Order of two Bloch levels at Γ in a tetragonal lattice with space group P4₂bc

A particle in the infinite continuum has H = −∇² + V, with

V = 0.3 C₁ − 0.3 C₂ + 0.4 C₃
C₁ = sin 2z
C₂ = cos 2x sin z − cos 2y sin z
C₃ = sin 2x sin y sin z + sin x sin 2y sin z

The coordinates are the phases bᵢ·r of the cell's reciprocal basis, so ∇² = ∂x² + ∂y² + 0.75∂z², with energies in units of ħ²b₁²/2m. Reciprocal vectors G = (h, j, l) have integer entries, and |G|² = h² + j² + 0.75l².

At Bloch vector k = (0, 0, 0), sector A is even under (x, y, z) → (y + π, x + π, z + π), and odd under (−x + π, y + π, z). Sector B is odd under (−x + π, y + π, z) and (−y + π, −x + π, z + π). Bound their lowest levels, E_A and E_B, and Δ = E_B − E_A.

Bounds are rounded outwards (lower ones down, upper ones up), and each term in a sum's upper bound is rounded up. Percentages and bounds on Δ come from the printed numbers.

Term by term V ≥ −(0.3×1 + 0.3×2 + 0.4×2) = −1.7, and subdividing the cell proves V ≥ v = −0.997.

Sector A has symmetrized waves of kinetic energy 1, 1.75, 1.75, …, of which six are needed.

function | kinetic energy t | mean square
f₁ = cos x − cos y | 1 | 1
f₂ = cos x sin z + cos y sin z | 1.75 | 1/2
f₃ = cos x sin 2z − cos y sin 2z | 4 | 1/2
f₄ = cos 2x cos y sin z + cos x cos 2y sin z | 5.75 | 1/4
f₅ = cos 3x sin z + cos 3y sin z | 9.75 | 1/2
f₆ = sin 3x sin y sin z − sin x sin 3y sin z | 10.75 | 1/4

C₁f₁ = f₃
C₂f₁ = (1/2) f₂ − f₄ + (1/2) f₅
C₃f₁ = (1/2) f₆
Vf₁ = −0.15 f₂ + 0.3 f₃ + 0.3 f₄ − 0.15 f₅ + 0.2 f₆

So f₁ has energy θ = 1, and squared couplings (after normalization) w₂ = 0.15²/2 = 0.01125, w₃ = 0.3²/2 = 0.045, w₄ = 0.3²/4 = 0.0225, w₅ = 0.15²/2 = 0.01125 and w₆ = 0.2²/4 = 0.01. W = V − v is nonnegative with mean 0.997 in f₁, so Cauchy–Schwarz gives W ≥ |Wf₁⟩⟨Wf₁|/⟨f₁, Wf₁⟩ (Aronszajn). This rank-one term lifts the lowest level of −∇² + v from 0.003 to at least E, for any E between that and the next level, 0.753, at which Σ w/(t + v − E) ≤ 0.997²/(E − 0.003) − 0.997. At E = 0.72 the left side is 0.01125/0.033 + 0.045/2.283 + 0.0225/4.033 + 0.01125/8.033 + 0.01/9.033 ≤ 0.341 + 0.020 + 0.006 + 0.002 + 0.002 = 0.371 and the right is at least 0.389, so E_A ≥ 0.72. V averages 0 in f₂, so f₁ + u f₂ has energy (1 − 0.15 u + 0.875 u²)/(1 + 0.5 u²), and u = 0.2 gives E_A ≤ 0.99.

Sector B starts at t = 1, 1.75, 1.75, …, of which eight are needed.

function | t | mean square
g₁ = cos x + cos y | 1 | 1
g₂ = cos x sin z − cos y sin z | 1.75 | 1/2
g₃ = sin x sin y sin z | 2.75 | 1/8
g₄ = cos x sin 2z + cos y sin 2z | 4 | 1/2
g₅ = cos 2x cos y sin z − cos x cos 2y sin z | 5.75 | 1/4
g₆ = sin 2x sin 2y sin z | 8.75 | 1/8
g₇ = cos 3x sin z − cos 3y sin z | 9.75 | 1/2
g₈ = sin 3x sin y sin z + sin x sin 3y sin z | 10.75 | 1/4

C₁g₁ = g₄
C₂g₁ = (1/2) g₂ + g₅ + (1/2) g₇
C₃g₁ = g₃ + g₆ + (1/2) g₈
Vg₁ = −0.15 g₂ + 0.4 g₃ + 0.3 g₄ − 0.3 g₅ + 0.4 g₆ − 0.15 g₇ + 0.2 g₈

Here θ = 1, and w₂ = 0.15²/2 = 0.01125, w₃ = 0.4²/8 = 0.02, w₄ = 0.3²/2 = 0.045, w₅ = 0.3²/4 = 0.0225, w₆ = 0.4²/8 = 0.02, w₇ = 0.15²/2 = 0.01125 and w₈ = 0.2²/4 = 0.01. Now W has mean 0.997, and E = 0.71 lies between 0.003 and 0.753. The sum is 0.01125/0.043 + 0.02/1.043 + 0.045/2.293 + 0.0225/4.043 + 0.02/7.043 + 0.01125/8.043 + 0.01/9.043 ≤ 0.262 + 0.020 + 0.020 + 0.006 + 0.003 + 0.002 + 0.002 = 0.315, against 0.997²/0.707 − 0.997 ≥ 0.408, so E_B ≥ 0.71. V averages 0 in g₂, so g₁ + u g₂ has energy (1 − 0.15 u + 0.875 u²)/(1 + 0.5 u²), and u = 0.2 gives E_B ≤ 0.99.

So far −0.28 ≤ Δ ≤ 0.27, which leaves the order open. Now let P project on a sector's n functions of least kinetic energy, listed above or not. Ritz's upper bound ignores the rest. Schur's lower bound keeps the couplings to them, but lowers V to −0.997 among them. Aronszajn's lowers W = V + 0.997 ≥ 0 to WP(PWP)⁻¹PW, and also bounds the second level, which Temple's inequality needs.

sector | n | Ritz (upper) | Schur | Aronszajn | Temple | (upper − best lower)/splitting | time
A | 1 | 1.00 | 0.71 | 0.72 | no bound | 2125% | 4 ms
A | 3 | 0.985 | 0.942 | 0.947 | −3.677 | 288% | 4 ms
A | 9 | 0.9693 | 0.9602 | 0.9604 | 0.8908 | 68% | 13 ms
A | 20 | 0.9630 | 0.9616 | 0.9616 | 0.9434 | 11% | 11 ms
A | 46 | 0.9617796 | 0.9617763 | 0.9617763 | 0.9616811 | 0.025% | 8 ms
A | 102 | 0.96177651 | 0.96177649 | 0.96177649 | 0.96177577 | 0.00015% | 24 ms
B | 1 | 1.00 | 0.70 | 0.71 | no bound | 2200% | 4 ms
B | 3 | 0.985 | 0.927 | 0.930 | 0.772 | 417% | 4 ms
B | 7 | 0.959 | 0.946 | 0.947 | 0.854 | 91% | 5 ms
B | 18 | 0.9511 | 0.9483 | 0.9483 | 0.9158 | 21% | 6 ms
B | 41 | 0.9486040 | 0.9485967 | 0.9485968 | 0.9484064 | 0.055% | 8 ms
B | 96 | 0.94859729 | 0.94859714 | 0.94859714 | 0.94859157 | 0.0011% | 24 ms

Hence −0.01317937 ≤ Δ ≤ −0.01317920, and B is lower. Among all the levels at this k (uncertified), E_A is band 7 and E_B is band 4.

First-order perturbation theory gives Δ = 0, missing the splitting. Second order gives 1 − 0.01125/0.75 − 0.045/3 − 0.0225/4.75 − 0.01125/8.75 − 0.01/9.75 ≈ 0.96295 for A, which is provably too high, by about 8.9% of |Δ|. For B it gives 1 − 0.01125/0.75 − 0.02/1.75 − 0.045/3 − 0.0225/4.75 − 0.02/7.75 − 0.01125/8.75 − 0.01/9.75 ≈ 0.94894, which is provably too high, by about 2.6% of |Δ|.

Against E_B ≈ 0.94860, at n = 7 the Ritz value, 0.95867, is 0.01007 too high and the Schur bound, 0.94679, is 0.00181 too low. The omitted part of the state has mean kinetic energy 7.1 and mean potential −0.11 (uncertified), where the bound assumes −0.997. Giving every omitted function the least of their kinetic energies, 5, makes the Schur bound 0.93701, which multiplies its error by 6.4. Using the floor −1.7 instead makes the Schur bound 0.94478, which multiplies its error by 2.1.